Density-matrix bounds for singlet MnC⁺ as its bond stretches, (8e, 9o)

The bond length is set to r = 1.3, 1.51, 1.8, 2.2, 2.6, 3 and 3.8 Å. At each point H is the Coulomb Hamiltonian of 8 electrons in the 9 natural orbitals of a ¹A₁ CASSCF/cc-pVDZ solution, with 11 inner orbitals (7 a₁, 2 b₁, 2 b₂) kept full. This finite model is defined by its integrals in double precision, and its lower bounds say nothing about the continuum.

Orbitals at 1.51 Å (C2v labels; main atomic weights; outer means beyond the valence shells):
1 (a₁): σ; Mn 3d 64%, C 2p 32%
2 (b₁), 3 (b₂): π; Mn 3d 61%, C 2p 38%
4 (a₁), 5 (a₂): Mn 3dδ
6 (b₁), 7 (b₂): π*; C 2p 59%, Mn 3d 37%
8 (a₁): σ*; C 2p 63%, Mn 3d 30%
9 (a₁): outer Mn dδ

E(r) is H's lowest singlet eigenvalue, in millihartree (mEh) from −1187.016 hartree. The correlation energy will mean its depth below the restricted Hartree–Fock solution of H that is reached from Φ, the closed-shell determinant of these orbitals with most weight in that state. How do the lower bounds hold up along this path, and do MP2 or coupled cluster fall below them?

Energy bounds are rounded outwards (lower ones down, upper ones up), and MP2, CCSD and CCSD(T) energies towards E. The bounds' gaps, and the percentages that follow, come from the printed numbers.

⟨H⟩ is linear in the one- and two-electron density matrices (the moments), so its minimum under conditions that every state obeys is a lower bound, here certified in interval arithmetic. The minimizing moments are called the optimum. With annihilators a, occupations n = a†a and their total N, ⟨B†B⟩ ≥ 0 for any linear combination B of monomials aa (D), a†a† (Q) or a†a (G). For aaa (T1) or a†aa (T2), the three-electron terms cancel in ⟨B†B + BB†⟩ ≥ 0. The moments are spin-invariant, and obey the sum rules ⟨X(N − 8)⟩ = ⟨XS_z⟩ = 0 for X = 1 or a†a.

Full CI gives the trial state Ψ (¹A₁), which is numerically exact, so the gaps below are the lower bounds' own slack.
r | natural occupations | weight of Φ | correlation energy | E ≤
1.3 Å | 1.95 1.92 1.92 1.82 0.17 0.08 0.08 0.05 0.01 | 0.82 | 242 | −232.59
1.51 Å | 1.90 1.88 1.88 1.80 0.19 0.12 0.12 0.10 0.01 | 0.77 | 302 | −304.46
1.8 Å | 1.79 1.79 1.79 1.77 0.22 0.21 0.21 0.21 0.01 | 0.65 | 308 | −280.52
2.2 Å | 1.71 1.57 1.57 1.57 0.43 0.43 0.43 0.28 0.01 | 0.42 | 249 | −205.4
2.6 Å | 1.58 1.33 1.19 1.19 0.81 0.81 0.67 0.42 0.01 | 0.15 | 337 | −145.4
3 Å | 1.52 1.06 1.06 1.02 0.98 0.94 0.94 0.47 0.01 | 0.06 | 301 | −135.67
3.8 Å | 1.53 1.03 1.01 1.01 0.99 0.99 0.97 0.47 0.01 | 0.05 | 302 | −134.60

Lower bounds, with each gap as a share of the correlation energy:
r | DQ | DQG | DQG+T1 | DQG+T1+T2
1.3 Å | −2120 (780%) | −256.2 (9.8%) | −247.41 (6.1%) | −234.72 (0.88%)
1.51 Å | −2553 (745%) | −339.0 (11%) | −327.6 (7.7%) | −309.03 (1.5%)
1.8 Å | −2877 (843%) | −335.8 (18%) | −318.6 (12%) | −290.81 (3.3%)
2.2 Å | −3053 (1144%) | −284.8 (32%) | −262.0 (23%) | −232.2 (11%)
2.6 Å | −2991 (844%) | −217.7 (21%) | −192.4 (14%) | −172.1 (7.9%)
3 Å | −2630 (829%) | −190.2 (18%) | −163.8 (9.3%) | −151.10 (5.1%)
3.8 Å | −2663 (837%) | −189.3 (18%) | −164.0 (9.7%) | −151.54 (5.6%)
mean seconds | 0.1 | 0.2 | 0.5 | 3.4

Next is the DQG optimum, uncertified. An eigenvalue is the least value of a condition's mean square over B with coefficients of norm 1 (– if above −10⁻⁵). At every point another singlet is so close that the optimum may resemble a mixture of states.
r | DQG gap | largest difference from Ψ's occupations | T1 eigenvalue | T2 eigenvalue | gap closed by T1
1.3 Å | 23.61 | 0.057 | −0.016 | −0.028 | 37%
1.51 Å | 34.54 | 0.11 | −0.034 | −0.056 | 33%
1.8 Å | 55.28 | 0.34 | −0.084 | −0.12 | 31%
2.2 Å | 79.4 | 0.48 | −0.15 | −0.19 | 29%
2.6 Å | 72.3 | 0.45 | −0.17 | −0.24 | 35%
3 Å | 54.53 | 0.40 | −0.23 | −0.28 | 48%
3.8 Å | 54.7 | 0.40 | −0.20 | −0.30 | 46%

At 1.51 Å, Ψ has the leading weights |222200000⟩ 0.766, |222020000⟩ 0.075, |211201100⟩ 0.020 (digits are occupations of that point's natural orbitals, in order). The DQG optimum violates T1, for example on orbitals 3 [π], 4, 5 [Mn 3dδ] and 6, 7 [π*]. Take B₁ = a₇↑a₆↑a₃↑ and B₂ = a₅↑a₄↑a₃↑ (braces are anticommutators).
rounded mean of | Ψ | DQG
{B₁†, B₁} = n₃↑n₆↑n₇↑ + (1−n₃↑)(1−n₆↑)(1−n₇↑) = 1 − n₃↑ − n₆↑ − n₇↑ + n₃↑n₆↑ + n₃↑n₇↑ + n₆↑n₇↑ | 0.002 | 0.007
{B₂†, B₂} = n₃↑n₄↑n₅↑ + (1−n₃↑)(1−n₄↑)(1−n₅↑) | 0.004 | 0.006
{B₁†, B₂} = [n₃↑ + (1−n₃↑)]a†₆↑a†₇↑a₅↑a₄↑ = a†₆↑a†₇↑a₅↑a₄↑ | 0.000 | 0.016
In the last column the cross term's size exceeds the Cauchy–Schwarz limit √(0.007×0.006) = 0.006. For B = B₁ − B₂, ⟨B†B + BB†⟩ = 0.007 + 0.006 − 2×0.016 = −0.019, against 0.006 in Ψ. Alone, this 2×2 block gives E ≥ −338.7, closing 0.9% of the gap.

That optimum also violates T2, for example on orbitals 1 [σ], 5 [Mn 3dδ] and 8 [σ*]. Take B₁ = a†₁↓a₈↑a₅↓ and B₂ = a†₅↑a₈↑a₁↑.
rounded mean of | Ψ | DQG
{B₁†, B₁} = (1−n₁↓)n₅↓n₈↑ + n₁↓(1−n₅↓)(1−n₈↑) = n₁↓ − n₁↓n₅↓ − n₁↓n₈↑ + n₅↓n₈↑ | 0.843 | 0.810
{B₂†, B₂} = n₁↑(1−n₅↑)n₈↑ + (1−n₁↑)n₅↑(1−n₈↑) | 0.005 | 0.000
{B₁†, B₂} = [n₈↑ + (1−n₈↑)]a†₅↑a†₅↓a₁↓a₁↑ = a†₅↑a†₅↓a₁↓a₁↑ | −0.024 | −0.072
In the last column B₂ has a mean square of about zero, which by Cauchy–Schwarz leaves no room for such a cross term. For B = B₁ + 7B₂, ⟨B†B + BB†⟩ = 0.810 + 49×0.000 − 14×0.072 = −0.198, against 0.752 in Ψ. Alone, this 2×2 block gains next to nothing.

At 2.2 Å, where the DQG gap is largest in mEh, Ψ has the leading weights |222200000⟩ 0.422, |022200020⟩ 0.061, |220200200⟩ 0.057. The DQG optimum violates T1, for example on orbitals 1, 8 [Mn 3dδ]. For B = a₈↓a₈↑a₁↑, {B†, B} = n₁↑n₈↑n₈↓ + (1−n₁↑)(1−n₈↑)(1−n₈↓) = 1 − n₁↑ − n₈↑ − n₈↓ + n₁↑n₈↑ + n₁↑n₈↓ + n₈↑n₈↓ has the mean 0.009 in Ψ, but −0.037 in that optimum. Alone, this inequality gains next to nothing.

That optimum also violates T2, for example on orbitals 1 [Mn 3dδ], 4 [σ], 5 [σ*] and 8 [Mn 3dδ]. Take B₁ = a†₅↑a₈↑a₁↑ and B₂ = a†₄↓a₈↓a₁↑.
rounded mean of | Ψ | DQG
{B₁†, B₁} = n₁↑(1−n₅↑)n₈↑ + (1−n₁↑)n₅↑(1−n₈↑) = n₅↑ − n₁↑n₅↑ + n₁↑n₈↑ − n₅↑n₈↑ | 0.008 | 0.107
{B₂†, B₂} = n₁↑(1−n₄↓)n₈↓ + (1−n₁↑)n₄↓(1−n₈↓) | 0.008 | 0.017
{B₁†, B₂} = −[n₁↑ + (1−n₁↑)]a†₄↓a†₈↑a₈↓a₅↑ = −a†₄↓a†₈↑a₈↓a₅↑ | −0.001 | −0.081
In the last column the cross term's size exceeds the Cauchy–Schwarz limit √(0.107×0.017) = 0.043. For B = B₁ + B₂, ⟨B†B + BB†⟩ = 0.107 + 0.017 − 2×0.081 = −0.038, against 0.014 in Ψ. Alone, this 2×2 block gains next to nothing.

At 3.8 Å, Ψ has the leading weights |221111000⟩ 0.067, |211210100⟩ 0.064, |212101100⟩ 0.064. The DQG optimum violates T1, for example on orbitals 1, 8 [Mn 3dδ]. For B = a₈↓a₈↑a₁↑, {B†, B} = n₁↑n₈↑n₈↓ + (1−n₁↑)(1−n₈↑)(1−n₈↓) = 1 − n₁↑ − n₈↑ − n₈↓ + n₁↑n₈↑ + n₁↑n₈↓ + n₈↑n₈↓ has the mean 0.003 in Ψ, but −0.061 in that optimum. Alone, this inequality gains next to nothing.

MP2, CCSD (iterated from the CISD amplitudes) and CCSD(T) are floating-point values for the same H, on the restricted Hartree–Fock solution that Φ relaxes to. A value below a lower bound is marked with the first rung that shows it. A – means that the method was not run, the reference being too poor, or did not converge. Unmarked values lie above E.
r | HOMO–LUMO gap (hartree) | MP2 | CCSD | CCSD(T)
1.3 Å | 0.71 | −284.1 < DQG | −225.4 | −226.4
1.51 Å | 0.64 | −409.3 < DQG | −289.6 | −291.3
1.8 Å | 0.49 | −140.2 | −272.6 | −293.5 < DQG+T1+T2
2.2 Å | 0.41 | −36.6 | −192.9 | −253.6 < DQG+T1+T2
2.6 Å | 0.25 | 27.4 | – | –
3 Å | 0.32 | 130.7 | – | –
3.8 Å | 0.29 | 134.5 | – | –
MP2 is below this H's exact energy at 1.3 Å and 1.51 Å, at 1.51 Å by at least −309.03 − (−409.3) = 100.27 mEh (33% of the correlation energy). CCSD(T) is below this H's exact energy at 1.8 Å and 2.2 Å, at 2.2 Å by at least −232.2 − (−253.6) = 21.4 mEh (8.6% of the correlation energy).

One point's lower bound and another's upper bound enclose E(3.8 Å) − E(1.51 Å), which the trial energies put at 169.86.
conditions | at least | at most | width over that
DQG | −189.3 − (−304.46) = 115.16 | −134.60 − (−339.0) = 204.4 | 53%
DQG+T1 | −164.0 − (−304.46) = 140.46 | −134.60 − (−327.6) = 193 | 31%
DQG+T1+T2 | −151.54 − (−304.46) = 152.92 | −134.60 − (−309.03) = 174.43 | 13%
DQG+T1+T2 proves that 1.51 Å is the lowest of these points in this orbital space, whereas DQG+T1 cannot rule out 1.8 Å.